Magnetization curves of an Ising model on the honeycomb lattice, with J₁, J₂, J₃, J₅ and J₆

The infinite honeycomb lattice consists of the integer points (x, y) with x − y not divisible by 3, with metric R² = x² + xy + y². Each site has a spin σ = ±1, and H = Σ J σᵢσⱼ, counting each pair once, with couplings labelled by symmetry class.

class | R² | example | pairs per site
1 | 1 | (1,0) to (0,1) | 3/2
2 | 3 | (2,0) to (0,1) | 3
3 | 4 | (−1,0) to (1,0) | 3/2
5 | 9 | (−2,0) to (1,0) | 3
6 | 12 | (−2,0) to (0,2) | 3

Bound the least energy per site E₀ at each magnetization M from 0 to 1, for (J₁, J₂, J₃, J₅, J₆) = (8, 2, 3, −2, −1), (5, 1, 1, 1, −1) and (−20, 14, 10, 4, 5).

With spatial averages M = ⟨σ⟩ and C = ⟨σᵢσⱼ⟩, the energy per site is E = (3/2)J₁C₁ + 3J₂C₂ + (3/2)J₃C₃ + 3J₅C₅ + 3J₆C₆. An inequality that holds in every state of a small cluster can be averaged over all the cluster's symmetry images. That makes it a linear constraint on these moments in any configuration, periodic or not. Below, a, b, c, … are the values on a cluster's sites, in order, and brackets give the classes of their pairs. Coexisting domains of two structures attain the chord between their points (M, E). Kanamori's method proves a chord to be E₀ by writing E minus the chord as a sum of nonnegative terms.

For (8, 2, 3, −2, −1), E = 12C₁ + 6C₂ + (9/2)C₃ − 6C₅ − 3C₆. A search of periodic cells suggests these structures, with moments (M, C₁, C₂, C₃, C₅, C₆):
I: σ = −1 only where x − y ≡ 2 mod 3 (2-site cell); (0, −1, 1, −1, 1, 1); E = −39/2
II: σ = −1 only at (2,0), (0,1), with periods (3,0), (0,3) (6-site √3×√3 cell); (1/3, −1/3, 1/3, −1/3, 1, 1/3); E = −21/2
III: σ = −1 only at (0,1), with periods (3,0), (0,3) (6-site √3×√3 cell); (2/3, 1/3, 1/3, 1/3, 1, 1/3); E = 1/2
IV: σ = +1 everywhere; (1, 1, 1, 1, 1, 1); E = 27/2

On the pair a (−1,0), b (1,0) [in class 3], L₁ = ⟨(1−a)(1−b)⟩ = 1 − 2M + C₃ ≥ 0.
On (1,0), (0,1) [in class 1], L₂ = ⟨(1−a)(1−b)⟩ = 1 − 2M + C₁ ≥ 0.
On the right triangle a (1,0), b (4,0), c (0,2) [ac in class 2; ab in 5; bc in 6], ⟨(a−b+c)²⟩ = 3 + 2C₂ − 2C₅ − 2C₆ ≥ 1, as the sum is odd, so L₃ = 1 + C₂ − C₅ − C₆ ≥ 0.
On the rectangle a (0,−1), b (−1,0), c (1,0), d (0,1) [ab, cd in 1; ac, bd in 2; ad, bc in 3], ⟨(a+b+c+d−1)²⟩ = 5 − 8M + 4C₁ + 4C₂ + 4C₃ ≥ 1, so L₄ = 1 − 2M + C₁ + C₂ + C₃ ≥ 0.
Chord I–II is exact, as E − (27M − 39/2) = (3/2)L₁ + 9L₂ + 3L₃ + 3L₄ + 3(1 − C₅) ≥ 0.
On the regular hexagon a (1,0), b (2,0), c (0,1), d (2,1), e (0,2), f (1,2) [ab, ac, bd, ce, df, ef in 1; ad, ae, bc, bf, cf, de in 2; af, be, cd in 3], ⟨(a+b+c+d+e+f−3)²⟩ = 15 − 36M + 12C₁ + 12C₂ + 6C₃ ≥ 1, so L₅ = 7 − 18M + 6C₁ + 6C₂ + 3C₃ ≥ 0.
Chord II–III is exact, as E − (33M − 43/2) = 3L₁ + 9L₂ + 3L₃ + (1/2)L₅ + 3(1 − C₅) ≥ 0.
On (2,0), (0,1) [in class 2], L₆ = ⟨(1−a)(1−b)⟩ = 1 − 2M + C₂ ≥ 0.
Chord III–IV is exact, as E − (39M − 51/2) = (9/2)L₁ + 12L₂ + 3L₃ + 3L₆ + 3(1 − C₅) ≥ 0.

So in a field, with energy E − hM, M = 0 for 0 < h < 27, M = 1/3 for 27 < h < 33, M = 2/3 for 33 < h < 39 and M = 1 for h > 39. A linear program at fixed M also bounds E₀, starting from the range that the one-site moment leaves each term alone (Fréchet's inequalities). The table gives its bound at the M of I, II and III as larger clusters are admitted, and the worst gap there, relative to the 39/2 by which I beats a random arrangement with the same M, which has E = 0.

M | 0 | 1/3 | 2/3 | gap
each term alone (Fréchet) | −63/2 | −33/2 | −3/2 | 62%
plus L on ≤ 3 sites | −51/2 | −25/2 | 1/2 | 31%
plus L on ≤ 4 sites | −39/2 | −21/2 | 1/2 | 0
plus L on ≤ 6 sites | −39/2 | −21/2 | 1/2 | 0

For (5, 1, 1, 1, −1), E = (15/2)C₁ + 3C₂ + (3/2)C₃ + 3C₅ − 3C₆. The candidates are:
I: M = 0, E = −6
V: σ = −1 only at (0,1), (2,1), (0,2), with periods (2,2), (−2,4) (8-site 2×2 cell); (1/4, −1/6, −1/6, 1/2, −1/6, 1); E = −9/2
VI: σ = −1 only at (0,1), (2,1), with periods (2,2), (−2,4) (8-site 2×2 cell); (1/2, 0, 0, 1, 0, 1); E = −3/2
VII: σ = −1 only at (0,1), with periods (2,2), (−2,4) (8-site 2×2 cell); (3/4, 1/2, 1/2, 1/2, 1/2, 1); E = 9/2
IV: M = 1, E = 12

On a (0,−1), b (−2,0), c (1,0), d (−3,2), e (0,2) [ab, ac, bd, ce in 2; ad, ae, bc, de in 5; be, cd in 6], ⟨(a−b−c+d+e)²⟩ = 5 − 8C₂ + 8C₅ − 4C₆ ≥ 1, so L₇ = 1 − 2C₂ + 2C₅ − C₆ ≥ 0.
On a (−1,0), b (1,0), c (2,0), d (−1,1), e (0,1), f (1,2) [ad, bc, be, de in 1; ae, bd, ce, cf, ef in 2; ab, bf in 3; cd, df in a further class 4, with R² = 7; ac in 5; af in 6], ⟨(a+b+c+d+e−f−1)²⟩ = 7 − 8M + 8C₁ + 2C₂ + 2C₅ − 2C₆ ≥ 1, so L₈ = 3 − 4M + 4C₁ + C₂ + C₅ − C₆ ≥ 0.
On a (0,−1), b (1,−1), c (−1,0), d (1,0), e (2,0), f (−1,1), g (0,1), k (−2,2), l (0,2), add these lines, whose means follow the arrows:
  −(e + k) − 2(a + b + c + d + f + g + l) → −16M
  5(de + fk) + 2(ab + ac + bd + cf + dg + fg + gl) → 24C₁
  2(ad + af + bc + bg + cg + df + dl + fl) + be + ck + eg + gk → 20C₂
  2(ag + bf + cd) + el + kl → 8C₃
  2al + bk + ce → 4C₅
  −8ek → −8C₆
  2(bl + cl) + ae + ak − 3(dk + ef) → 0, in class 4
Over 2⁹ states the least sum is −16, so L₉ = 4 − 4M + 6C₁ + 5C₂ + 2C₃ + C₅ − 2C₆ ≥ 0.
Chord I–V is exact, as E − (6M − 6) = (3/4)L₇ + (3/4)L₈ + (3/4)L₉ ≥ 0.
On the sites of L₉, add:
  −3(e + k) − 6(a + b + c + d + f + g + l) → −48M
  5(de + fk) + 2(ab + ac + bd + cf + dg + fg + gl) → 24C₁
  2(ad + af + bc + bg + cg + df + dl + fl) + be + ck + eg + gk → 20C₂
  2(ag + bf + cd) + el + kl → 8C₃
  2al + bk + ce → 4C₅
  −8ek → −8C₆
  2(bl + cl) + ae + ak − 3(dk + ef) → 0, in class 4
Over 2⁹ states the least sum is −24, so L₁₀ = 6 − 12M + 6C₁ + 5C₂ + 2C₃ + C₅ − 2C₆ ≥ 0.
Chord V–VI is exact, as E − (12M − 15/2) = (3/4)L₇ + (3/4)L₈ + (3/4)L₁₀ ≥ 0.
On the sites of L₉, add:
  −5(e + k) − 10(a + b + c + d + f + g + l) → −80M
  5(de + fk) + 2(ab + ac + bd + cf + dg + fg + gl) → 24C₁
  2(ad + af + bc + bg + cg + df + dl + fl) + eg + gk → 18C₂
  2(ag + bf + cd) + el + kl → 8C₃
  2(al + bk + ce) → 6C₅
  −8ek → −8C₆
  2(bl + cl) + ae + ak − 3(dk + ef) → 0, in class 4
Over 2⁹ states the least sum is −40, so L₁₁ = 20 − 40M + 12C₁ + 9C₂ + 4C₃ + 3C₅ − 4C₆ ≥ 0.
Chord VI–VII is exact, as E − (24M − 27/2) = 3L₂ + (3/2)L₆ + (15/16)L₇ + (3/8)L₁₁ + (9/16)(1 − C₆) ≥ 0.
Chord VII–IV is exact, as E − (30M − 18) = (3/2)L₁ + (15/2)L₂ + 6L₆ + (3/2)L₇ + (3/2)(1 − C₆) ≥ 0.
So M = 0 for 0 < h < 6, M = 1/4 for 6 < h < 12, M = 1/2 for 12 < h < 24, M = 3/4 for 24 < h < 30 and M = 1 for h > 30. At M = 0 the linear program's bound, with Fréchet's inequalities always kept, drops from −6 to −60/7 without L₇, −7 without L₈ and −15/2 without L₉. No other single L matters there.

For (−20, 14, 10, 4, 5), E = −30C₁ + 42C₂ + 15C₃ + 12C₅ + 15C₆. The candidates are:
VIII: σ = −1 only where y ≡ 0, 1 mod 4 (8-site cell); (0, 1/3, −1/3, −1/3, 1/3, −1/3); E = −30
IX: σ = −1 only where 4x − y ≡ 1, 2, 7, 8, 13, 17 mod 21 (14-site √7×√7 cell); (1/7, 3/7, −1/7, −1/3, −1/7, −1/7); E = −194/7
X: σ = −1 only where x − y ≡ 1, 2 mod 9 (6-site cell); (1/3, 5/9, 1/9, −1/3, −1/3, 1/9); E = −58/3
XI: σ = −1 only where 4x − y ≡ 1, 2, 5, 22 mod 24 (16-site cell); (1/2, 1/2, 1/6, 0, 1/6, 0); E = −6
XII: σ = −1 only where 4x − y ≡ 1, 5, 10, 26 mod 30 (20-site cell); (3/5, 3/5, 1/3, 1/5, 1/5, 1/5); E = 22/5
XIII: σ = −1 only where 4x − y ≡ 1, 2 mod 21 (14-site √7×√7 cell); (5/7, 13/21, 3/7, 3/7, 3/7, 3/7); E = 122/7
IV: M = 1, E = 54

On (1,0), (2,0), (0,1) [ab, ac in 1; bc in 2], (b+c−a)² ≥ 1 gives L₁₂ = 1 − 2C₁ + C₂ ≥ 0.
On the centred triangle a (3,−2), b (−1,0), c (1,0), d (1,2) [ac, bc, cd in 3; ab, ad, bd in 6], ⟨(a+b+c+d−1)²⟩ = 5 − 8M + 6C₃ + 6C₆ ≥ 1, so L₁₃ = 2 − 4M + 3C₃ + 3C₆ ≥ 0.
On the centred hexagon a (2,−2), b (0,−1), c (3,−1), d (1,0), e (−1,1), f (2,1), g (0,2) [ab, ac, ad, bd, be, cd, cf, de, df, dg, eg, fg in 2; ae, af, bc, bg, cg, ef in 5; ag, bf, ce in 6], ⟨(a+b+c+d+e+f+g)²⟩ = 7 + 24C₂ + 12C₅ + 6C₆ ≥ 1, so L₁₄ = 1 + 4C₂ + 2C₅ + C₆ ≥ 0.
On the sites of L₉, add:
  −(ab + ac + bd + cf + de + dg + fg + fk + gl) → −9C₁
  bc + be + ck + eg + gk → 5C₂
  ag + el + kl → 3C₃
  bk + ce − al → C₅
  2ek → 2C₆
  bl + cl − (dk + ef) → 0, in class 4
Over 2⁹ states the least sum is −6, so L₁₅ = 6 − 9C₁ + 5C₂ + 3C₃ + C₅ + 2C₆ ≥ 0.
On a (0,−2), b (0,−1), c (1,−1), d (−2,0), e (−1,0), f (1,0), g (2,0), k (−1,1), l (0,1), m (−2,2), o (0,2), add:
  −3(a + d + e + g + k + l + m + o) − 6c → −30M
  −(ab + bc + be + cf + fg + fl + km) − 4(ek + kl) → −15C₁
  7el + 4(ac + ae + ce + cg + cl + em + gl + lm) + 3(dk + ko) + bf + bk + fk → 48C₂
  3(ad + dm + go + mo) + 2ck − (bl + ef) → 12C₃
  4(al + cm + eg) → 12C₅
  4(am + gm) + 3do + ag → 12C₆
  3(cd + co) − (af + ak + bg + bm + fm + gk) → 0, in class 4
Over 2¹¹ states the least sum is −25, so L₁₆ = 25 − 30M − 15C₁ + 48C₂ + 12C₃ + 12C₅ + 12C₆ ≥ 0.
Chord VIII–IX is exact, as E − (16M − 30) = (6/5)L₁₂ + L₁₃ + (12/5)L₁₄ + (12/5)L₁₅ + (2/5)L₁₆ ≥ 0.
On the centred triangle a (1,−1), b (1,0), c (2,0), d (0,1) [ab, bc, bd in 1; ac, ad, cd in 2], ⟨(a−b+c+d−1)²⟩ = 5 − 4M − 6C₁ + 6C₂ ≥ 1, so L₁₇ = 2 − 2M − 3C₁ + 3C₂ ≥ 0.
On the sites of L₁₄, ⟨(a+b+c+d+e+f+g−2)²⟩ = 11 − 28M + 24C₂ + 12C₅ + 6C₆ ≥ 1, so L₁₈ = 5 − 14M + 12C₂ + 6C₅ + 3C₆ ≥ 0.
On a (0,−2), b (2,−2), c (0,−1), d (1,−1), e (−2,0), f (−1,0), g (1,0), k (2,0), l (−1,1), m (0,1), o (−2,2), p (0,2), add:
  −(c + d + f + g + l + m) − 3(a + b + e + k + o + p) → −24M
  −(ac + bd + ef + gk + lo + mp) − 2(cd + cf + dg + fl + gm + lm) → −18C₁
  ad + af + bc + bg + ce + cg + cl + df + dk + dm + el + fm + fo + gl + gp + km + lp + mo → 18C₂
  5(ab + ae + bk + eo + kp + op) → 30C₃
  2(am + bl + cp + do + eg + fk) → 12C₅
  3(ak + ao + be + bp + ep + ko) → 18C₆
Over 2¹² states the least sum is −28, so L₁₉ = 14 − 12M − 9C₁ + 9C₂ + 15C₃ + 6C₅ + 9C₆ ≥ 0.
Chord IX–X is exact, as E − (44M − 34) = 4L₁₂ + (5/3)L₁₃ + (16/3)L₁₇ + (4/3)L₁₈ + (2/3)L₁₉ ≥ 0.
On the regular hexagon a (2,0), b (0,1), c (3,1), d (−1,3), e (2,3), f (0,4) [ab, ac, bd, ce, df, ef in 2; ad, ae, bc, bf, cf, de in 5; af, be, cd in 6], ⟨(a+b+c+d+e+f−3)²⟩ = 15 − 36M + 12C₂ + 12C₅ + 6C₆ ≥ 1, so L₂₀ = 7 − 18M + 6C₂ + 6C₅ + 3C₆ ≥ 0.
Chord X–XI is exact, as E − (80M − 46) = 6L₁ + 3L₁₃ + 10L₁₇ + 2L₂₀ ≥ 0.
On (−2,0), (0,2) [in class 6], L₂₁ = ⟨(1−a)(1−b)⟩ = 1 − 2M + C₆ ≥ 0.
Chord XI–XII is exact, as E − (104M − 58) = 15L₁ + 10L₁₇ + 2L₂₀ + 9L₂₁ ≥ 0.
On (−2,0), (1,0) [in class 5], L₂₂ = ⟨(1−a)(1−b)⟩ = 1 − 2M + C₅ ≥ 0.
On the sites of L₁₄, ⟨(a+b+c+d+e+f+g−4)²⟩ = 23 − 56M + 24C₂ + 12C₅ + 6C₆ ≥ 1, so L₂₃ = 11 − 28M + 12C₂ + 6C₅ + 3C₆ ≥ 0.
Chord XII–XIII is exact, as E − (114M − 64) = 15L₁ + 10L₁₇ + 12L₂₁ + 6L₂₂ + L₂₃ ≥ 0.
Chord XIII–IV is exact, as E − (128M − 74) = 15L₁ + 12L₆ + 10L₁₇ + 15L₂₁ + 12L₂₂ ≥ 0.
So M = 0 for 0 < h < 16, M = 1/7 for 16 < h < 44, M = 1/3 for 44 < h < 80, M = 1/2 for 80 < h < 104, M = 3/5 for 104 < h < 114, M = 5/7 for 114 < h < 128 and M = 1 for h > 128. At M = 0 the linear program's bound drops from −30 to −943/30 without L₁₃, −158/5 without L₁₄, −1326/43 without L₁₅ and −31 without L₁₆. No other single L matters there.

The searches whose results were kept took 2 s.